A quantum dot of 20 unit cubes in two layers

Layer 1:
· A · · · ·
B C D E F ·
G H I · · ·
J · · · · ·

Layer 2:
· K · · · ·
L M N O P Q
· R S · · ·
· T · · · ·

Layers are stacked along z, with x to the right and y up the page. Bound the lowest eigenvalue λ of the continuum −∇² in the union of A to T, with ψ = 0 on its surface. Is the seven-point finite-difference eigenvalue a bound here?

Bounds are rounded outwards (lower ones down, upper ones up). Gaps come from the printed bounds.

Enlarging the dot lowers λ, so the enclosing 6×4×2 box gives λ ≥ π²(1/36 + 1/16 + 1/4) ≥ 3.358. The ball of the same volume 20, with a radius just under 1.6839, lies lower too (Faber–Krahn), so λ ≥ π²/1.6839² ≥ 3.480. Along a wall-to-wall chord of length ℓ, the kinetic energy is at least π²/ℓ² per unit probability. Summed over the axis-parallel chords through a point, 1/ℓ² is 1/36 + 1/16 + 1/4 = 49/144 in M; 1/25 + 1/9 + 1/4 = 361/900 in B and C; 1/9 + 1/9 + 1/4 = 17/36 in H; 1/36 + 1/4 + 1/4 = 19/36 in N; 1/25 + 1/4 + 1/4 = 27/50 in D; 1/16 + 1/4 + 1/4 = 9/16 in R; and no less in A, E, F, G, I, J, K, L, O, P, Q, S and T. So λ ≥ 49π²/144 ≥ 3.358.

A plane section, which costs at least its own lowest level (certified separately), can replace two of the chords. Each cube then pays for its section and for the chord normal to it.

normal | sections and their lower bounds | a cheapest cube | λ ≥
x | ACHKMRT 3.49; DINS 4.93; BGJL 9.35; EO, FP 12.33; Q 19.73 | M: 3.49 + π²/36 | 3.76
y | BCDEFLMNOPQ 2.84; GHIRS 4.69; AK 12.33; J, T 19.73 | M: 2.84 + π²/16 | 3.45
z | ABCDEFGHIJ 3.14; KLMNOPQRST 4.00 | A: 3.14 + π²/4 | 5.60

The inscribed 2×2×2 box CDHIMNRS gives λ ≤ 3π²/4 ≤ 7.403. A better trial state mixes the normalized ground states of four boxes, each extended by zero: u₁ on CDHIMNRS (2×2×2, level 7.403), u₂ on BCDEFLMNOP (5×1×2, level 12.74), u₃ on ACHKMR (1×3×2, level 13.44) and u₄ on BCDGHI (3×2×1, level 13.44). Where they overlap, (∫uᵢuⱼ, ∫∇uᵢ·∇uⱼ) is (0.442, 2.36) for u₁u₂; (0.486, 2.94) for u₁u₃ and u₁u₄; (0.326, 1.30) for u₂u₃; (0.263, 1.41) for u₂u₄; (0.348, 1.63) for u₃u₄. These are rounded to the safe side, and ψ = 10u₁ + 2u₂ + u₃ + u₄ has ∫ψ² ≥ 146.172 and ∫|∇ψ|² ≤ 1044.24, so λ ≤ 7.144.

Hersch's method gives each shared face its own number p, and adds p∫ψ² over that face to the energy on one side and −p∫ψ² on the other, which changes nothing in total. Each cube then separates into intervals with these Robin coefficients at their ends (∞ at walls), and λ is at least the lowest cube's level. The table gives each interval's two coefficients and its ground state, with rounded constants and coordinates measured within the cube, and adds up the exact levels, each rounded down.

cube | x ends: ground state | y | z | level ≥
A | (∞, ∞): sin(πx) | (−2.5, ∞): sinh(2.46(1−y)) | (∞, 0): sin(πz/2) | 9.86 − 6.08 + 2.46 = 6.24
B | (∞, −1.6): sinh(1.43x) | (1.2, ∞): sin(2.09(1−y)) | (∞, 0.7): sin(1.92z) | −2.04 + 4.37 + 3.68 = 6.01
C | (1.6, 0.6): cos(1.31x − 0.88) | (0.2, 2.5): sin(1.26(1−y) + 0.47) | (∞, 0.1): sin(1.63z) | 1.72 + 1.58 + 2.66 = 5.96
D | (−0.6, 2.5): sin(0.493(1−x) + 0.19) | (0.5, ∞): sin(1.84(1−y)) | (∞, 0): sin(πz/2) | 0.24 + 3.37 + 2.46 = 6.07
E | (−2.5, 2.5): exp(−2.5x) | (∞, ∞): sin(πy) | (∞, 0): sin(πz/2) | −6.25 + 9.86 + 2.46 = 6.07
F | (−2.5, ∞): sinh(2.46(1−x)) | (∞, ∞): sin(πy) | (∞, 0): sin(πz/2) | −6.08 + 9.86 + 2.46 = 6.24
G | (∞, −1.8): sinh(1.68x) | (3.7, −1.2): sinh(1.04y + 0.29) | (∞, ∞): sin(πz) | −2.82 − 1.10 + 9.86 = 5.94
H | (1.8, 0.1): sin(1.11x + 0.55) | (∞, −0.2): sin(1.43y) | (∞, 0.1): sin(1.63z) | 1.22 + 2.05 + 2.66 = 5.93
I | (−0.1, ∞): sin(1.50(1−x)) | (∞, −0.5): sin(1.17y) | (∞, 0): sin(πz/2) | 2.26 + 1.35 + 2.46 = 6.07
J | (∞, ∞): sin(πx) | (∞, −3.7): sinh(3.70y) | (∞, ∞): sin(πz) | 9.86 − 13.66 + 9.86 = 6.06
K | (∞, ∞): sin(πx) | (−2.5, ∞): sinh(2.46(1−y)) | (0, ∞): cos(πz/2) | 9.86 − 6.08 + 2.46 = 6.24
L | (∞, −2.2): sinh(2.14x) | (∞, ∞): sin(πy) | (−0.7, ∞): sin(0.921(1−z)) | −4.58 + 9.86 + 0.84 = 6.12
M | (2.2, 0.5): sin(1.37x + 0.56) | (0.4, 2.5): sin(1.36(1−y) + 0.50) | (−0.1, ∞): sin(1.50(1−z)) | 1.86 + 1.84 + 2.26 = 5.96
N | (−0.5, 2.5): sin(0.667(1−x) + 0.26) | (0.3, ∞): sin(1.74(1−y)) | (0, ∞): cos(πz/2) | 0.44 + 3.03 + 2.46 = 5.93
O | (−2.5, 2.5): exp(−2.5x) | (∞, ∞): sin(πy) | (0, ∞): cos(πz/2) | −6.25 + 9.86 + 2.46 = 6.07
P | (−2.5, 3.7): sinh(2.49(1−x) + 0.82) | (∞, ∞): sin(πy) | (0, ∞): cos(πz/2) | −6.22 + 9.86 + 2.46 = 6.10
Q | (−3.7, ∞): sinh(3.70(1−x)) | (∞, ∞): sin(πy) | (∞, ∞): sin(πz) | −13.66 + 9.86 + 9.86 = 6.06
R | (∞, 0.3): sin(1.74x) | (3.7, −0.4): sin(0.916y + 0.24) | (−0.1, ∞): sin(1.50(1−z)) | 3.03 + 0.83 + 2.26 = 6.12
S | (−0.3, ∞): sin(1.35(1−x)) | (∞, −0.3): sin(1.35y) | (0, ∞): cos(πz/2) | 1.82 + 1.82 + 2.46 = 6.10
T | (∞, ∞): sin(πx) | (∞, −3.7): sinh(3.70y) | (∞, ∞): sin(πz) | 9.86 − 13.66 + 9.86 = 6.06

Hence λ ≥ 5.93, set by H and N, which beats the planes' 5.60. Subdividing tightens this. Each row below uses the optimal p on its grid for the lower bound, and Rayleigh–Ritz with piecewise triquadratic functions for the upper one. Graded parts grow as 1:3:5 from both ends.

parts per side | numbers p | functions | lower | upper | gap/upper | time
1 | 29 | 61 | 6.02 | 6.55 | 8.1% | 10 ms
2 equal | 356 | 835 | 6.13 | 6.46 | 5.1% | 70 ms
4 equal | 3344 | 8359 | 6.26 | 6.42 | 2.5% | 0.6 s
4 graded | 3344 | 8359 | 6.30 | 6.41 | 1.7% | 0.8 s
6 graded | 11844 | 30251 | 6.348 | 6.402 | 0.84% | 9.4 s

On a box, the seven-point Laplacian always underestimates λ. On this region it gives, in floating point:

spacing | inner points | eigenvalue | verdict
1/2 | 61 | 6.528 | too high
1/3 | 299 | 6.542 | too high
1/4 | 835 | 6.520 | too high
1/6 | 3281 | 6.484 | too high
1/8 | 8359 | 6.462 | too high

So it is not a lower bound here.